The third gap of the optical superlattice 1.5 cos 4x − cos 6x + 2 cos 8x

An atom on the infinite line has H = −d²/dx² + V with V = 1.5 cos 4x − cos 6x + 2 cos 8x, of period π, in recoil units. Bound the gap between bands 3 and 4.

Bounds are rounded outwards (lower ones down, upper ones up). Percentages, and bounds on the gap for this V, come from the printed numbers.

V is even, so by Floquet theory gap n lies between the levels aₙ and bₙ that grow out of cos nx and sin nx. Here they are a₃ and b₃, of antiperiod π. Subdividing the period proves V ≥ v = −3.05, against −4.5 from the amplitudes alone.

a₃ is the second level among cos x, cos 3x, cos 5x, …, where
V cos x = 0.75 cos 3x + 0.25 cos 5x + 0.5 cos 7x + cos 9x
V cos 3x = 0.75 cos x − 0.5 cos 3x + cos 5x + 0.75 cos 7x − 0.5 cos 9x + cos 11x
V cos 5x = 0.25 cos x + cos 3x + 0.75 cos 9x − 0.5 cos 11x + cos 13x
Twice the mean of f(H − E)g, for f and g up to cos 5x, is the matrix

  [1 − E, 0.75, 0.25]
  [0.75, 8.5 − E, 1]
  [0.25, 1, 25 − E]

At E = 8.512 its pivots in Gaussian elimination (exact in sign) are −7.51, 0.0629 and −0.211. As two are negative, min–max gives a₃ < 8.512. On the omitted waves H − E ≥ q² + v − E, where q ≥ 7 is the wave number. So the Schur complement is at least the matrix minus Σ uuᵀ/(q² + v − E), with u each wave's column of couplings. For the lower bound take E = 8.481:

omitted | u | denominator
cos 7x | (0.5, 0.75, 0) | 49 − 3.05 − 8.481 = 37.469
cos 9x | (1, −0.5, 0.75) | 81 − 3.05 − 8.481 = 69.469
cos 11x | (0, 1, −0.5) | 121 − 3.05 − 8.481 = 109.469
cos 13x | (0, 0, 1) | 169 − 3.05 − 8.481 = 157.469

The entries that change are
(1, 1): −7.481 − 0.25/37.469 − 1/69.469 ≈ −7.502067
(1, 2): 0.75 − 0.375/37.469 + 0.5/69.469 ≈ 0.747189
(1, 3): 0.25 − 0.75/69.469 ≈ 0.239204
(2, 2): 0.019 − 0.5625/37.469 − 0.25/69.469 − 1/109.469 ≈ −0.008746
(2, 3): 1 + 0.375/69.469 + 0.5/109.469 ≈ 1.009966
(3, 3): 16.519 − 0.5625/69.469 − 0.25/109.469 − 1/157.469 ≈ 16.502269

The pivots become −7.50, 0.0657 and 0.236. As only one is negative, a₃ ≥ 8.481.

b₃ is the second level among sin x, sin 3x, sin 5x, …, where
V sin x = −0.75 sin 3x + 1.25 sin 5x − 1.5 sin 7x + sin 9x
V sin 3x = −0.75 sin x + 0.5 sin 3x − sin 5x + 0.75 sin 7x − 0.5 sin 9x + sin 11x
V sin 5x = 1.25 sin x − sin 3x + 0.75 sin 9x − 0.5 sin 11x + sin 13x
Up to sin 5x the matrix is

  [1 − E, −0.75, 1.25]
  [−0.75, 9.5 − E, −1]
  [1.25, −1, 25 − E]

At E = 9.488 its pivots are −8.49, 0.0783 and −0.0583. As two are negative, b₃ < 9.488. For the lower bound take E = 9.455:

omitted | u | denominator
sin 7x | (−1.5, 0.75, 0) | 49 − 3.05 − 9.455 = 36.495
sin 9x | (1, −0.5, 0.75) | 81 − 3.05 − 9.455 = 68.495
sin 11x | (0, 1, −0.5) | 121 − 3.05 − 9.455 = 108.495
sin 13x | (0, 0, 1) | 169 − 3.05 − 9.455 = 156.495

The entries that change are
(1, 1): −8.455 − 2.25/36.495 − 1/68.495 ≈ −8.5312519
(1, 2): −0.75 + 1.125/36.495 + 0.5/68.495 ≈ −0.7118741
(1, 3): 1.25 − 0.75/68.495 ≈ 1.2390503
(2, 2): 0.045 − 0.5625/36.495 − 0.25/68.495 − 1/108.495 ≈ 0.0167200
(2, 3): −1 + 0.375/68.495 + 0.5/108.495 ≈ −0.9899166
(3, 3): 15.545 − 0.5625/68.495 − 0.25/108.495 − 1/156.495 ≈ 15.5280935

The pivots become −8.53, 0.0761 and 0.00515. As only one is negative, b₃ ≥ 9.455.

So 0.943 ≤ b₃ − a₃ ≤ 1.007. With other numbers of waves in each sector:

waves | a₃ | b₃ | uncertainty/gap | time
2 | [8.46, 8.58] | [9.43, 9.57] | 27% | 3 ms
3 | [8.481, 8.512] | [9.455, 9.488] | 6.6% | 4 ms
4 | [8.483, 8.496] | [9.456, 9.470] | 2.8% | 2 ms
5 | [8.4835, 8.4930] | [9.4570, 9.4653] | 1.8% | 2 ms
6 | [8.483841, 8.483861] | [9.457226, 9.457279] | 0.0075% | 2 ms
7 | [8.4838415, 8.4838463] | [9.4572270, 9.4572324] | 0.0010% | 2 ms
8 | [8.48384165, 8.48384232] | [9.45722713, 9.45722777] | 0.00013% | 2 ms

The gap therefore lies in [0.97338481, 0.97338612]. Against b₃ ≈ 9.45723, the upper bound from three waves, 9.48772, is 0.03049 too high and the lower one, 9.45502, is 0.00221 too low. Using the smallest denominator throughout would leave it 0.02250 too low. Aronszajn's projection of V − v on the same waves leaves it 0.00146 too low.

Perturbatively, a₃ − b₃ is about twice the amplitude for scattering from wave number −3 to 3. Keeping only forward steps:
−3 → 3: −0.5
Twice that is about −1.00, which is 1.03 times the true value.

Changing one amplitude:

amplitude of cos 8x | a₃ − b₃
−2 | [−0.998, −0.997]
0 | [−0.987, −0.986]
1 | [−0.981, −0.980]
2 | [−0.974, −0.973]
4 | [−0.958, −0.957]
6 | [−0.939, −0.938]